The Hartree–Fock weight in HSBr, from energy moments

HSBr lies in the yz plane, with z pointing from S to Br and H on the +y side. It has S–H = 1.36 Å, S–Br = 2.24 Å and ∠HSBr = 95°. Ĥ is the Coulomb Hamiltonian of 14 electrons (38 more are frozen) in 9 orbitals: 15a′² 16a′² 17a′² 18a′² 6a″² 19a′² 7a″² of Hartree–Fock (RHF) in cc-pVDZ, and the 2 virtual combinations closest to the STO-3G space. Its rounded integrals define a finite-basis problem, not the continuum one. Energies are in mEh, with totals counted from E(RHF) = −2970.489 Eh. The Fock levels are 15a′ −1070 (59% on Br), 16a′ −920 (48% on S), 17a′ −584 (54% on S), 18a′ −497 (51% on Br), 6a″ −477 (61% on Br), 19a′ −425 (88% on Br), 7a″ −373 (59% on S), 20a′ 123 (57% on S) and 21a′ 370 (51% on H). Percentages are uncertified weights of orbitals on atoms and, below, of vectors in excitations i → a of the RHF determinant (only the largest are listed).

ψ is the lowest of 302 ¹A′ states (in Cs), with energy E₀. Bound w = |⟨Φ|ψ⟩|², for the RHF determinant Φ, from its Lanczos coefficients a_k (diagonal) and b_k, which encode its energy moments, and a sharp floor under the second level. Bounds are rounded outwards. Widths are taken from the printed bounds; other table entries, intermediate steps and diagnostics use unrounded values.

As exceptions, (V/D)², the share of the variance and the share of the slack come from the printed numbers.

The second ¹A′ level (89% 19a′ → 20a′), rounded down, is β = 194. A verified Cholesky factorization of Ĥ − β plus a rank-one term proves that only ψ lies below it (this step needs the whole matrix, and is not timed below). So w is Φ's whole weight below 194. These are the heaviest excitations in ψ, each with the norm V and mean energy D of its part of ĤΦ, and the first-order weight (V/D)² (all uncertified):
excitation | coupling V | energy D | (V/D)² | weight in ψ
18a′² → 20a′² | 93 | 707 | 0.017 | 0.014
17a′² → 21a′² | 98 | 1321 | 0.0055 | 0.0060
17a′ 18a′ → 20a′² | 43 | 760 | 0.0032 | 0.0028
17a′ 19a′ → 21a′² | 50 | 1391 | 0.0013 | 0.0021
16a′ 17a′ → 21a′² | 50 | 1757 | 0.00081 | 0.0014

Their V² make up 54% of the variance, b₁² = 214.69². With a₁ = 0, Cantelli's inequality gives w ≥ 194²/(194² + 214.69²) ≈ 0.449. Next, a₂ = 1309.87, so the Ritz values are 654.935 ∓ √(654.935² + 214.69²) = −34.29 and 1344.16. As E₀ is below the first, averaging (Ĥ − 1344.16)² in Φ gives w ≤ (214.69² + 1344.16²)/1378.45² ≈ 0.976 (Gauss). For the other side, the pivots of the Lanczos matrix minus β start from d₁ = −194, with d₂ = 1309.87 − 194 + 214.69²/194 = 1353.5. Closing the chain with a* = β + b₂²/d₂ = 194 + 490.29²/1353.5 = 371.6 makes β an eigenvalue, with the levels −57.2, 194 and 1544.6 (Gauss–Radau) and the lowest eigenvector (1, −0.2662, 0.3044). No spectrum with these moments has less weight below β (Chebyshev–Markov–Stieltjes), so w ≥ 1/(1 + 0.2662² + 0.3044²) ≈ 0.859.

Repeating this for 9 steps (0.7 ms to find a_k and b_k), the lowest levels also enclose E₀ (Lehmann, Ritz). The last column uses the uncertified w = 0.96253:
k | a_k | b_k | d_k | a* | E₀ ≥ | E₀ ≤ | w ≥ | w ≤ | width/(1 − w)
1 | 0 | 215 | −194 | −44 | −237.6 | 0 | 0.449 | 1 | 15
2 | 1310 | 490 | 1353 | 372 | −57.2 | −34.2 | 0.859 | 0.976 | 3.1
3 | 1639 | 731 | 1268 | 615 | −42.9 | −38.2 | 0.936 | 0.967 | 0.83
4 | 2098 | 902 | 1483 | 742 | −40.2 | −39.0 | 0.9551 | 0.9640 | 0.24
5 | 2256 | 946 | 1514 | 785 | −39.52 | −39.23 | 0.9603 | 0.9630 | 0.072
6 | 2604 | 1067 | 1819 | 821 | −39.349 | −39.278 | 0.96197 | 0.96272 | 0.020
7 | 2165 | 1193 | 1344 | 1253 | −39.319 | −39.292 | 0.96229 | 0.96262 | 0.0088
8 | 2849 | 1160 | 1595 | 1038 | −39.3075 | −39.2983 | 0.96243 | 0.96256 | 0.0035
9 | 2601 | 1036 | 1563 | 881 | −39.3030 | −39.3002 | 0.962497 | 0.962539 | 0.0011

At k = 3, 86% of the slack is in the lower bound, whose spectrum puts 0.037 at 194. The true second level has 8.5×10⁻⁷, and the heaviest excited levels have 0.0055 at 610 (25% 18a′² → 20a′²), 0.0033 at 781 (24% 19a′ 7a″² → 20a′² 21a′) and 0.0061 at 1228 (50% 17a′² → 21a′²), uncertified. Lowering β to 77 or 7 would leave w ≥ 0.870 or 0.587. Knowing E₀ = −39.30 would give Eckart's w ≥ 194/233.30 ≈ 0.831, and Gordon's w ≤ 1/(1 + (39.30/214.69)²) ≈ 0.968, and then [0.947, 0.964] at k = 2, [0.9594, 0.9628] at k = 3 and [0.96178, 0.96261] at k = 4.

Varying ∠HSBr, with new orbitals each time:
∠HSBr | b₁ | a₂ | b₂ | β | w ≥ (Cantelli) | w at k = 2 | w later | heaviest excitation
90° | 215 | 1309 | 490 | 192 | 0.443 | [0.857, 0.975] | [0.9602, 0.9629] at k = 5 | 1.6% 18a′² → 20a′²
95° | 215 | 1310 | 490 | 194 | 0.449 | [0.859, 0.976] | [0.9603, 0.9630] at k = 5 | 1.4% 18a′² → 20a′²
120° | 215 | 1296 | 504 | 178 | 0.406 | [0.836, 0.975] | [0.9560, 0.9602] at k = 5 | 0.89% 18a′² → 20a′²
140° | 218 | 1269 | 532 | 133 | 0.271 | [0.751, 0.973] | [0.9483, 0.9522] at k = 6 | 0.59% 18a′² → 20a′²
160° | 221 | 1234 | 562 | 67 | 0.084 | [0.514, 0.971] | [0.9311, 0.9343] at k = 9 | 1.2% 19a′² → 20a′²